A two-dimensional donor in a disc with a magnetic field and a flux line: local-energy bounds

In effective atomic units, H = ½(−i∇ + A)² − 1/r acts in the 2D continuum region r < 3, with ψ = 0 at r = 3. The vector potential A_φ = ½r + 0.25/r describes a uniform field B = 1 and a line of 0.25 flux quanta at the centre. States go as e^(imφ). The wave function is regular at r = 0. Bound E, the lowest level with m = 0, from both sides. Levels are counted within that sector.

Bounds, including intermediate ones, are rounded outwards (lower ones down, upper ones up). Gaps and shortfalls come from the printed numbers.

Here ½(m/r + A_φ)² = 0.03125/r² + 0.125 + 0.125r², so the kinetic energy has angular momentum 1/4. The terms 0.125 + 0.125r² are at least 0.125. Removing the wall at r = 3 lowers every level, to the Coulomb level n = 1/4 + 1/2 = 3/4, so E ≥ −1²/(2·0.75²) + 0.125 ≥ −0.7639. The tangent 1/r ≤ (1/32)/r² + 8 turns the empty cavity's Bessel order 1/4 into 0. That function's first positive zero exceeds 2.404, so E ≥ 2.404²/18 − 8 + 0.125 ≥ −7.554.

Put r = 3x and write the radial function as r^(1/4) f(x). On 0 < x < 1,
  Hf = [−4x f″ − 6f′ − (24 − 9x − 81x³)f]/(72x).
The boundary condition is f(1) = 0. If f > 0 inside, E lies between the extremes of the local energy e = Hf/f (Barta). For e to stay finite, f needs f′(0) = −4f(0) (the cusp) and f″(1) = −(3/2)f′(1).

For f = a₀ + a₁x + a₂x² + a₃x³ that means 4a₀ + a₁ = 0, a₀ + a₁ + a₂ + a₃ = 0 and 3a₁ + 10a₂ + 21a₃ = 0, so f = 11 − 44x + 51x² − 18x³ = (1 − x)(11 − 33x + 18x²). It has a zero between 0 and 1/2, since f(1/2) = −1/2, and gives no bound.

Degree 7 allows:
  f = (1 − x)(56 − 168x + 249x² − 242x³ + 168x⁴ − 75x⁵ + 16x⁶) = 56 − 224x + 417x² − 491x³ + 410x⁴ − 243x⁵ + 91x⁶ − 16x⁷,
  f′ = −224 + 834x − 1473x² + 1640x³ − 1215x⁴ + 546x⁵ − 112x⁶,
  f″ = 834 − 2946x + 4920x² − 4860x³ + 2730x⁴ − 672x⁵,
  72x·Hf = −2460x + 8598x² − 9447x³ − 5673x⁴ + 29103x⁵ − 40782x⁶ + 34413x⁷ − 19827x⁸ + 7371x⁹ − 1296x¹⁰,
  e = (−820 + 2046x − 1103x² − 2994x³ + 6707x⁴ − 6887x⁵ + 4584x⁶ − 2025x⁷ + 432x⁸)/(1344 − 4032x + 5976x² − 5808x³ + 4032x⁴ − 1800x⁵ + 384x⁶).
Expand both polynomials in x^j(1 − x)^(8 − j):
j | numerator | denominator | ratio
0 | −820 | 1344 | −0.6101
1 | −4514 | 6720 | −0.6717
2 | −9741 | 15384 | −0.6332
3 | −12566 | 20640 | −0.6088
4 | −10598 | 17592 | −0.6024
5 | −6369 | 9912 | −0.6426
6 | −2314 | 3696 | −0.6261
7 | −516 | 840 | −0.6143
8 | −60 | 96 | −0.6250
The denominators are positive, so f has no other zero and e is a weighted mean of the ratios. Rows 1 and 4, rounded outwards, prove −0.6718 ≤ E ≤ −0.6024. Subdivision sharpens that to −0.6387 ≤ E ≤ −0.6101, with e least near x = 0.21.

Degree 9 does better:
  f = (1 − x)(396 − 1188x + 1791x² − 1943x³ + 1860x⁴ − 1526x⁵ + 922x⁶ − 344x⁷ + 60x⁸) = 396 − 1584x + 2979x² − 3734x³ + 3803x⁴ − 3386x⁵ + 2448x⁶ − 1266x⁷ + 404x⁸ − 60x⁹,
  f′ = −1584 + 5958x − 11202x² + 15212x³ − 16930x⁴ + 14688x⁵ − 8862x⁶ + 3232x⁷ − 540x⁸,
  f″ = 5958 − 22404x + 45636x² − 67720x³ + 73440x⁴ − 53172x⁵ + 22624x⁶ − 4320x⁷,
  72x·Hf = −18000x + 71076x² − 125313x³ + 119278x⁴ − 25098x⁵ − 125820x⁶ + 250571x⁷ − 274836x⁸ + 203364x⁹ − 103086x¹⁰ + 32724x¹¹ − 4860x¹²,
  e = (−18000 + 53076x − 72237x² + 47041x³ + 21943x⁴ − 103877x⁵ + 146694x⁶ − 128142x⁷ + 75222x⁸ − 27864x⁹ + 4860x¹⁰)/(28512 − 85536x + 128952x² − 139896x³ + 133920x⁴ − 109872x⁵ + 66384x⁶ − 24768x⁷ + 4320x⁸).
Expand both polynomials in x^j(1 − x)^(10 − j):
j | numerator | denominator | ratio
0 | −18000 | 28512 | −0.63131
1 | −126924 | 199584 | −0.63594
2 | −404553 | 642168 | −0.62998
3 | −780119 | 1233864 | −0.63226
4 | −993022 | 1567800 | −0.63339
5 | −878054 | 1384632 | −0.63414
6 | −546125 | 866088 | −0.63057
7 | −241729 | 381816 | −0.63310
8 | −72704 | 114984 | −0.63230
9 | −13722 | 21672 | −0.63317
10 | −1284 | 2016 | −0.63690
Rows 10 and 2, rounded outwards, prove −0.63691 ≤ E ≤ −0.62998.

The next level in the sector is Δ ≈ 1.86 higher. Polynomials fitted to flatten e about a numerical solution's energy, checked exactly, give:
degree | lower | upper | gap/Δ | seconds
5 | −0.71 | −0.46 | 0.13 | 0.008
7 | −0.639 | −0.623 | 0.0086 | 0.01
9 | −0.63289 | −0.63245 | 2.4e-4 | 0.02
11 | −0.632678 | −0.632666 | 6.5e-6 | 0.02
14 | −0.632671985 | −0.632671920 | 3.5e-8 | 0.04

At E ≈ −0.6327 the eigenfunction's series begins 1 − 4x + 7.53x² − 9.50x³ + 9.99x⁴ − 9.84x⁵, and f/396 begins 1 − 4x + 7.52x² − 9.43x³ + 9.60x⁴ − 8.55x⁵. The printed f of degree 9 has ⟨r⟩ ≈ 0.7984, against 0.7983 for the eigenfunction (both uncertified). Its bounds are 0.0037 Δ apart, while its mean energy is only 1.6e-9 Δ above E (from unrounded values). The comparison bounds fall short of the best upper bound by 0.071 Δ (free atom) and 3.7 Δ (inverse-square tangent).

Local-energy bounds on the same level with ∂ψ/∂r = −σψ at r = 3:
σ | lower | upper
0 | −0.6431 | −0.6430
0.3 | −0.6413 | −0.6412
3 | −0.6361 | −0.6360
∞ (ψ = 0) | −0.6327 | −0.6326